A two-dimensional donor with Rashba coupling

In effective atomic units, H = ½p² + 3(σ_xp_y − σ_yp_x) − 1/r, with Pauli matrices σ. Enclose E, the lowest level with J_z = L_z + σ_z/2 = 5/2, in the 2D continuum.

Bounds, including intermediate ones, are rounded outwards (lower ones down, upper ones up), and each ε up to which W ≥ 0 is proved is rounded down. Gaps and percentages come from the printed numbers.

Without the attraction, H₀ has the lowest band ½p² − √((3p_y)² + (3p_x)²). Its minimum is at |p| = 3, where the energy is E₀ = −3²/2 = −4.5.

Absorbing the coupling into a matrix gauge field costs at most (9 + 9)/2, so the diamagnetic inequality gives E ≥ −2 − 9 = −11. Giving 0.055p² to the attraction puts its lowest level in this sector, n = 5/2, at −0.08/0.11. Then the band of H₀ − 0.055p² starts at −3²/1.78 = −450/89. Together, E ≥ −5.7835. From above, the trial function r² e^(−λr) with n, m, spin = 5/2, 2, ↑ has ⟨H⟩ = 0.5λ² − 0.4λ, and λ = 0.4 gives E ≤ −0.08.

To prove E ≥ ε, show that H − ε has no negative eigenvalue. For a share t of the kinetic energy, write H − ε = [t(p² + λ²)/2 − 1/r] + W. The bracket is diagonal in the Sturmians, which are Coulomb functions with the common exponent λ and ⟨1/r⟩ = 1. Its entries are tλn − 1, with n = radial nodes + |m| + ½, so only the first few are negative. If W ≥ 0, then W ≥ WP(PWP)⁻¹PW for any projector P (Aronszajn), and with P on a few Sturmians that leaves a finite matrix. For one function φ, with w = ⟨s, Wφ⟩ on each Sturmian s, the determinant changes sign, so that one negative eigenvalue is lifted, if ⟨φ, Wφ⟩ + Σw²/(tλn − 1) < 0. Sturmians left out of a table have w = 0.

Take t = 0.097, λ = 3.5 and ε = −5.58. Then the band of H₀ − 0.0485p² starts at −3²/1.806 ≥ −4.98339. That is at least ε + tλ²/2 = −4.985875, so W ≥ 0. For the single Sturmian φ with n, m, spin = 5/2, 2, ↑,
  Wφ = [7.90125/r − 0.545 + 3(σ_xp_y − σ_yp_x)]φ.
The table has each operator's element between s and φ at λ = 1. By scaling, w is their sum with the weights −0.545/3.5 ≈ −0.15571 and 3, plus 7.90125 for s = φ.
s (n, m, spin) | overlap | σ_xp_y − σ_yp_x | w | tλn − 1 | w²/(tλn − 1)
5/2, 2, ↑ | 5/2 | 0 | 7.512 | −0.15125 | −373.1
7/2, 2, ↑ | −√5/2 | 0 | 0.1741 | 0.18825 | 0.1610
7/2, 3, ↓ | 0 | √30/2 | 8.216 | 0.18825 | 358.6
The last column and ⟨φ, Wφ⟩ = 7.512 add up to −6.8 < 0. That lifts the bracket's only negative entry, so E ≥ −5.58.

Now P takes all Sturmians with n ≤ N. The upper bound is Rayleigh–Ritz's in the same shells, with its own λ, and both are checked in interval arithmetic.
N | functions | λ | t | lower | upper | gap/binding | seconds, given λ
5/2 | 1 | 3.5 | 0.097 | −5.58 | 0.0 | 6.9 | 0.008
7/2 | 3 | 3.5 | 0.089 | −5.50 | −4.86 | 0.79 | 0.007
9/2 | 5 | 3.5 | 0.083 | −5.42 | −5.06 | 0.44 | 0.007
13/2 | 9 | 3.5 | 0.077 | −5.348 | −5.252 | 0.12 | 0.008
17/2 | 13 | 3.5 | 0.074 | −5.323 | −5.295 | 0.035 | 0.008
23/2 | 19 | 3.5 | 0.0739 | −5.3119 | −5.3086 | 0.0041 | 0.009
31/2 | 27 | 3.5 | 0.0737 | −5.310596 | −5.31040 | 2.4e-4 | 0.01
43/2 | 39 | 3.5 | 0.0737 | −5.31051821 | −5.3105160 | 2.7e-6 | 0.01
59/2 | 55 | 3.5 | 0.073 | −5.3105173206 | −5.3105173154 | 6.4e-9 | 0.01
The binding energy obeys 0.8105173154 ≤ E₀ − E ≤ 0.8105173206, and relative gaps use its lower end. The earlier lower bounds fall short of the best upper one by 702% (diamagnetic inequality), 58% (shared kinetic energy) and 33% (one-function projection).

Perturbation theory from −2/25 adds −27 (|m| = 3) at second order. Its total, −27.1, is below the best lower bound by 2690% of the binding energy.

At N = 31/2 and λ = 3.5, a small t leaves more Sturmians with tλn < 1, and a large t makes W ≥ 0 fail sooner:
t | 1/(tλ) | W ≥ 0 is proved up to ε = | lower
0.007 | 40.8 | −4.5746 | none found
0.02 | 14.3 | −4.7144 | −5.322
0.04 | 7.14 | −4.9325 | −5.31116
0.0737 | 3.88 | −5.3095 | −5.310596
0.14 | 2.04 | −6.0901 | −6.091

The best Ritz function's moments (uncertified), with the first trial's in brackets, are ⟨1/r⟩ ≈ 0.986 (0.160), ⟨r⟩ ≈ 1.17 (7.50), ⟨σ_xp_y − σ_yp_x⟩ ≈ −3.21 (0) and ⟨σ_z⟩ ≈ 0.0141 (1.00). The weights of abs(m) = 2 and 3 are 0.5071 and 0.4929.

Other levels, bounded the same way:
sector | level | lower | upper | level − E ≥ | ≤
J_z = 1/2 | 1 | −8.18718 | −8.18716 | −2.87667 | −2.87664
J_z = 3/2 | 1 | −5.76235 | −5.76234 | −0.45184 | −0.45182

The sector's lowest level of H + g(σ_xp_y − σ_yp_x) is concave in g, and its slope is the mean ⟨σ_xp_y − σ_yp_x⟩. So the chords between lower bounds at ±g and E ≤ −5.3105173154 enclose that mean.
g | lower at g | lower at −g | mean ≥ | ≤
0.9 | −8.5998726160 | −2.8175584860 | −3.66 | −2.76
0.09 | −5.6035590510 | −5.0254409009 | −3.257 | −3.167
0.009 | −5.3394629991 | −5.2816512954 | −3.2162 | −3.2073